The best shape of cluster for the two-orbital Kanamori model on a two-dimensional net with triangles and two sites per cell at n = 4/3

Spin-½ electrons move on an infinite two-dimensional lattice with sites A and B in each cell. Each site i also has a second orbital, labelled i′. Each cell's bonds, with the far end's cell offset in brackets, are of two types:
  α: A–B, B–A(1,0), B–A(0,1), B–A(1,1)
  β: A–A(1,0)
Coordination numbers are 6 for A, and 4 for B.

  H = Σ_bonds [−t T_ij − t′ T_i′j′] + Σ_sites [U d_i + U₂ d_i′ + U′ n_i n_i′ − J_H(2 S_i·S_i′ + (1/2) n_i n_i′ − P_ii′)],

with T_ij = Σ_σ (c†_iσ c_jσ + h.c.), n_i = n_i↑ + n_i↓, d_i = n_i↑ n_i↓, S_i the spin at i and P_ij = c†_i↑ c†_i↓ c_j↓ c_j↑ + h.c. Here t = 1, t′ = 0.5, U = 8, U₂ = 8, U′ = 4 and J_H = 2. There are n = 4/3 electrons per site, or 8/3 per cell, and e is the ground-state energy per site.

Which of these clusters of four sites gives the highest lower bound on e? Sites are named by position, so B10 is site B of cell (1,0).
  (a) A01 B10 A11 B11
  (b) A00 B00 A01 A10
  (c) A00 B00 A10 B10
  (d) B00 A01 B01 A11

Bounds are rounded outwards (lower ones down, upper ones up), and a tiny safety margin can shift even round values. Gaps come from the printed numbers.

Averaging a ground state over the lattice's symmetries keeps its energy and gives equivalent terms equal means. So if a cluster operator h has the same total coefficient, for each type of term, as one cell of H − μ Σ (n_i + n_i′), then 2e − (8/3)μ = ⟨h⟩, which is at least the lowest level λ of h over all sectors of particle number and Sᶻ. Each bound has its own best μ, and a cluster's means refer to a mixture of the lowest states of h with the right density. A cell has four α bonds and one β bond, so with the sites numbered as listed, equal weights are:
cluster | bonds | shape | weight of a bond (α, β) | of a site (A, B)
(a) | α 23 34, β 13 | star | 2, 1 | 1/2, 1/2
(b) | α 12 23 24, β 14 | triangle, one dangling site | 4/3, 1 | 1/3, 1
(c) | α 12 23 34, β 13 | triangle, one dangling site | 4/3, 1 | 1/2, 1/2
(d) | α 12 14 23 34, β 24 | two triangles | 1, 1 | 1/2, 1/2

Upper bounds come from trial states. Uncorrelated sites, filled at random so as to minimize just the on-site terms, have energy 2/3. A Hartree–Fock state in a doubled cell (local spins up to 0.48 per orbital, a net spin of 0.09 per site, orbital occupations that differ by up to 0.38 on equivalent sites) gives e ≤ −0.4130. Separate strips holding 7/10 of the bonds, in matrix-product states of bond dimension 120, give e ≤ −0.4769. A gap is the distance from a lower bound to −0.4769, relative to the energy 2/3 + 0.4769 ≈ 1.1436 gained over the uncorrelated sites.

Each bound is at its best μ. N lists the particle numbers in one optimal mixture, with uncertified probabilities.
cluster | equal weights | optimized weights | gap | N | seconds
(a) | −2.4566 | −2.1809 | 149% | 4 (0.07), 5 (0.52), 6 (0.41) | 10
(b) | −2.1699 | −2.0731 | 140% | 5 (0.67), 6 (0.33) | 9
(c) | −2.2461 | −2.0575 | 138% | 5 (0.67), 6 (0.33) | 28
(d) | −1.8911 | −1.8911 | 124% | 5 (0.67), 6 (0.33) | 3

Cluster (d) is best either way. Here a cluster with more bonds always gives the better optimized bound. Reweighting helps (a) most, by 0.2757.

The weights of (a), at μ = 2.56, round to
  h = −4(T_23 + T_34)/2 − 2(T_2′3′ + T_3′4′)/2 − T_13 − 0.5 T_1′3′ + 0.05 P_11′ + 1.95 P_33′ + 2(P_22′ + P_44′)/2 − 0.01 S_1·S_1′ − 3.99 S_3·S_3′ − 4(S_2·S_2′ + S_4·S_4′)/2 + 0.02 d_1 + 7.98 d_3 + 0.14 d_1′ + 7.86 d_3′ + 8(d_2 + d_4)/2 + 8(d_2′ + d_4′)/2 − 0.01 n_1 n_1′ + 3.01 n_3 n_3′ + 3(n_2 n_2′ + n_4 n_4′)/2 + 0.02 n_1 − 2.58 n_3 + 0.04 n_1′ − 2.6 n_3′ − 2.56(n_2 + n_4)/2 − 2.56(n_2′ + n_4′)/2.
With 0, 1, 2, … electrons the lowest levels are about 0.00, −4.96, −8.07, −10.12, −11.186, −11.189, −11.192, −11.179, −11.09, −10.41, −9.50, −5.29, −0.61, 5.35, 12.76, 22.87, 35.52. The proved minimum gives e ≥ [−11.1920 + 2.56 × 8/3]/2 ≥ −2.1827. A separate certificate, not shown, has less rounded coefficients, and its own minimum over all particle numbers gives −2.1809.

The weights of (c), at μ = 2.33, round to
  h = −0.45 T_12 − 1.49 T_23 − 2.06 T_34 − 0.21 T_1′2′ − 0.72 T_2′3′ − 1.07 T_3′4′ − T_13 − 0.5 T_1′3′ + 0.46 P_11′ + 1.54 P_33′ + 0.95 P_22′ + 1.05 P_44′ − 0.51 S_1·S_1′ − 3.49 S_3·S_3′ − 2.27 S_2·S_2′ − 1.73 S_4·S_4′ + 0.93 d_1 + 7.07 d_3 + 1.34 d_1′ + 6.66 d_3′ + 4.51 d_2 + 3.49 d_4 + 4.12 d_2′ + 3.88 d_4′ + 0.28 n_1 n_1′ + 2.72 n_3 n_3′ + 1.71 n_2 n_2′ + 1.29 n_4 n_4′ − 0.38 n_1 − 1.95 n_3 − 0.26 n_1′ − 2.07 n_3′ − 1.7 n_2 − 0.63 n_4 − 1.36 n_2′ − 0.97 n_4′.
The levels are about 0.00, −4.34, −7.28, −9.15, −10.22, −10.328, −10.329, −9.74, −9.07, −7.70, −5.97, −1.44, 3.39, 9.34, 16.59, 25.65, 37.36. The proved minimum gives e ≥ [−10.3287 + 2.33 × 8/3]/2 ≥ −2.0577. A separate certificate with less rounded coefficients gives −2.0575.

For (d) the weights, at μ = 2.73, round to
  h = −4(T_12 + T_14 + T_23 + T_34)/4 − 2(T_1′2′ + T_1′4′ + T_2′3′ + T_3′4′)/4 − T_24 − 0.5 T_2′4′ + 2(P_22′ + P_44′)/2 + 2(P_11′ + P_33′)/2 − 4(S_2·S_2′ + S_4·S_4′)/2 − 4(S_1·S_1′ + S_3·S_3′)/2 + 8(d_2 + d_4)/2 + 8(d_2′ + d_4′)/2 + 8(d_1 + d_3)/2 + 8(d_1′ + d_3′)/2 + 3(n_2 n_2′ + n_4 n_4′)/2 + 3(n_1 n_1′ + n_3 n_3′)/2 − 2.73(n_2 + n_4)/2 − 2.73(n_2′ + n_4′)/2 − 2.73(n_1 + n_3)/2 − 2.73(n_1′ + n_3′)/2.
The levels are about 0.00, −3.93, −7.16, −9.19, −10.70, −11.062, −11.063, −10.50, −9.14, −5.47, −1.57, 3.26, 8.52, 14.15, 20.22, 26.96, 34.16. The proved minimum gives e ≥ [−11.0626 + 2.73 × 8/3]/2 = −1.8913. A separate certificate with less rounded coefficients gives −1.8911.

The gap 1.4142 of (d) splits among the terms of H by the difference of their uncertified means:
term | coefficient per site | mean in the bound | in the best trial state | part of the gap
T_ij on α bonds | −2 | 0.87497 | 0.44621 | 0.8575
T_i′j′ on α bonds | −1 | 0.72301 | 0.33000 | 0.3930
T_ij on β bonds | −0.5 | 1.12634 | 0.43318 | 0.3466
T_i′j′ on β bonds | −0.25 | 1.06770 | 0.40616 | 0.1654
d_i on A | 4 | 0.04794 | 0.02588 | −0.0882
d_i′ on A | 4 | 0.02609 | 0.01046 | −0.0625
S_i·S_i′ on A | −2 | 0.04373 | 0.06603 | −0.0446
d_i on B | 4 | 0.02429 | 0.01125 | −0.0522
d_i′ on B | 4 | 0.02323 | 0.00818 | −0.0602
S_i·S_i′ on B | −2 | 0.06985 | 0.08606 | −0.0324
Four smaller terms, not listed, make up −0.0083. These approximate parts add up to 1.4141.

Two shapes can share H, each adding its own λ. Pairing (d) with (c) gains nothing at this precision. No other pair was tried.

Result: −1.8911 ≤ e ≤ −0.4769, a gap of 124%. The lower bound comes from the separate certificate for cluster (d). The best mean-field energy found, −0.4130, is too high by 0.0639 to 1.4781.

With U, U₂, U′ and J_H set to zero, the optimized bounds become (a) −4.4066, (b) −4.1806, (c) −4.1621 and (d) −3.8424, so the lead is unchanged.